Gap at charge neutrality of a Dirac cone in an oblique superlattice with plane group p1

In the infinite plane, H = σ·p + U + mσz with p = −i∇ and

U = 0.3 C₃
m = 0.1 + 0.3 C₁ + 0.2 C₂
C₁ = cos x
C₂ = sin y
C₃ = cos(x − y)

The coordinates are the phases of the reciprocal basis vectors b₁ and b₂, the second anticlockwise of the first, and energies are in units of ħ|b₁| times the cone's velocity. Reciprocal vectors G = (h, j) have integer entries, and |G|² = h² + 0.5hj + 1.25j². Number the bands in order as …, −1, 1, …, continuing from the bare cones. Bound Δ = min E₁(k) − max E₋₁(k). Γ is the point k = 0.

Bounds, including those on ‖W‖ and |k| below, are rounded outwards (lower ones down, upper ones up). Percentages and bounds on Δ come from the printed numbers.

Subdivision bounds the two entries of W = U + mσz: −0.6 ≤ 0.1 + 0.3 C₁ + 0.2 C₂ + 0.3 C₃ ≤ 0.8 and −0.8 ≤ −0.1 − 0.3 C₁ − 0.2 C₂ + 0.3 C₃ ≤ 0.6. So ‖W‖ ≤ 0.8.

H has no lowest level, so a truncated matrix A gives no bound by itself. In the window |E| < 0.69, and for |k| ≤ 0.679, an omitted wave keeps a margin d = |G| − 0.679 − 0.8 − 0.69. If every d is positive, the omitted block of H − E has an inverse between ±1/d, even while W is being switched on. So by the Schur complement, with N states kept, bands −1 and 1 lie between levels N/2 and N/2 + 1 of A − R and the same levels of A + R, where R = Σ W|p⟩⟨p|W/d over the omitted states. A bound counts only if it falls inside the window. Where a coarse search puts the edges:

states | least d | E₋₁ at (0, 0), in A | certified | E₁ at (0, 0), in A | certified
18 | (√4 − 0.679) − 1.49 ≈ −0.17 | −0.0848 | no bound | 0.0848 | no bound
46 | (√8.75 − 0.679) − 1.49 ≈ 0.79 | −0.08483 | [−0.08486, −0.08480] | 0.08483 | [0.08480, 0.08486]

The zone is a polygon with corners (23/38, −8/19), (15/38, 8/19), (15/38, −11/19), (−15/38, 11/19), (−15/38, −8/19) and (−23/38, 8/19).

k | bare cones | E₋₁ | E₁
(0, 0) | 0, 0 | [−0.085, −0.084] | [0.084, 0.085]
(1/2, 0) | −0.50, 0.50 | [−0.361, −0.359] | [0.359, 0.361]
(0, 1/2) | −0.56, 0.56 | [−0.461, −0.460] | [0.460, 0.461]
(1/2, −1/2) | −0.66, 0.66 | [−0.599, −0.597] | [0.597, 0.599]
(23/38, −8/19) | −0.68, 0.68 | [−0.550, −0.548] | [0.548, 0.550]
(15/38, 8/19) | −0.68, 0.68 | [−0.560, −0.559] | [0.559, 0.560]

A is affine in k. On a triangle, the top Ritz value of A + R in the centre's states up to band −1 is convex, and so greatest at a corner. Six triangles give E₋₁ ≤ 0.007:

corners | top Ritz value there
(0, 0), (−15/38, −8/19), (−23/38, 8/19) | −0.018, −0.341, −0.359
(0, 0), (−15/38, 11/19), (−23/38, 8/19) | −0.012, −0.534, −0.536
(23/38, −8/19), (−15/38, −8/19), (0, 0) | −0.416, −0.348, −0.021
(23/38, −8/19), (−15/38, 11/19), (0, 0) | −0.084, −0.151, −0.057
(23/38, −8/19), (15/38, −11/19), (−15/38, −8/19) | −0.476, −0.539, −0.267
(23/38, −8/19), (15/38, 8/19), (−15/38, 11/19) | 0.007, −0.511, −0.191

For E₁, add to A − R a large multiple of the projector on the centre's states up to band −1. By its rank, the least eigenvalue is still at most the level that bounds E₁. That is concave, and so least at a corner. Six triangles give E₁ ≥ −0.012:

corners | least eigenvalue there
(0, 0), (−15/38, −8/19), (−23/38, 8/19) | 0.017, 0.338, 0.356
(0, 0), (−15/38, 11/19), (−23/38, 8/19) | 0.012, 0.534, 0.536
(23/38, −8/19), (−15/38, −8/19), (0, 0) | 0.413, 0.344, 0.021
(23/38, −8/19), (−15/38, 11/19), (0, 0) | 0.078, 0.145, 0.057
(23/38, −8/19), (15/38, −11/19), (−15/38, −8/19) | 0.474, 0.539, 0.262
(23/38, −8/19), (15/38, 8/19), (−15/38, 11/19) | −0.012, 0.510, 0.185

Conversely, E₋₁ ≥ −0.084851 at Γ and E₁ ≤ 0.084851 there too, so Δ ≤ 0.169702. The slack is the distance to that, as a share of its size. Now bisect the worst cell repeatedly, each half keeping its parent's bound if that is better.

triangles | max E₋₁ ≤ | min E₁ ≥ | Δ ≥ | slack | time
6 + 6 | 0.007 | −0.012 | −0.019 | 111% | 55 ms
24 + 24 | −0.039 | 0.039 | 0.078 | 54% | 0.3 s
100 + 100 | −0.0841 | 0.0841 | 0.1682 | 0.89% | 1.1 s
400 + 400 | −0.084800 | 0.084800 | 0.169600 | 0.060% | 4.4 s

So 0.169600 ≤ Δ ≤ 0.169702. Discarding the cells whose bounds rule them out puts the maximum within 0.0079 of Γ and the minimum within 0.0079 of Γ, up to symmetry.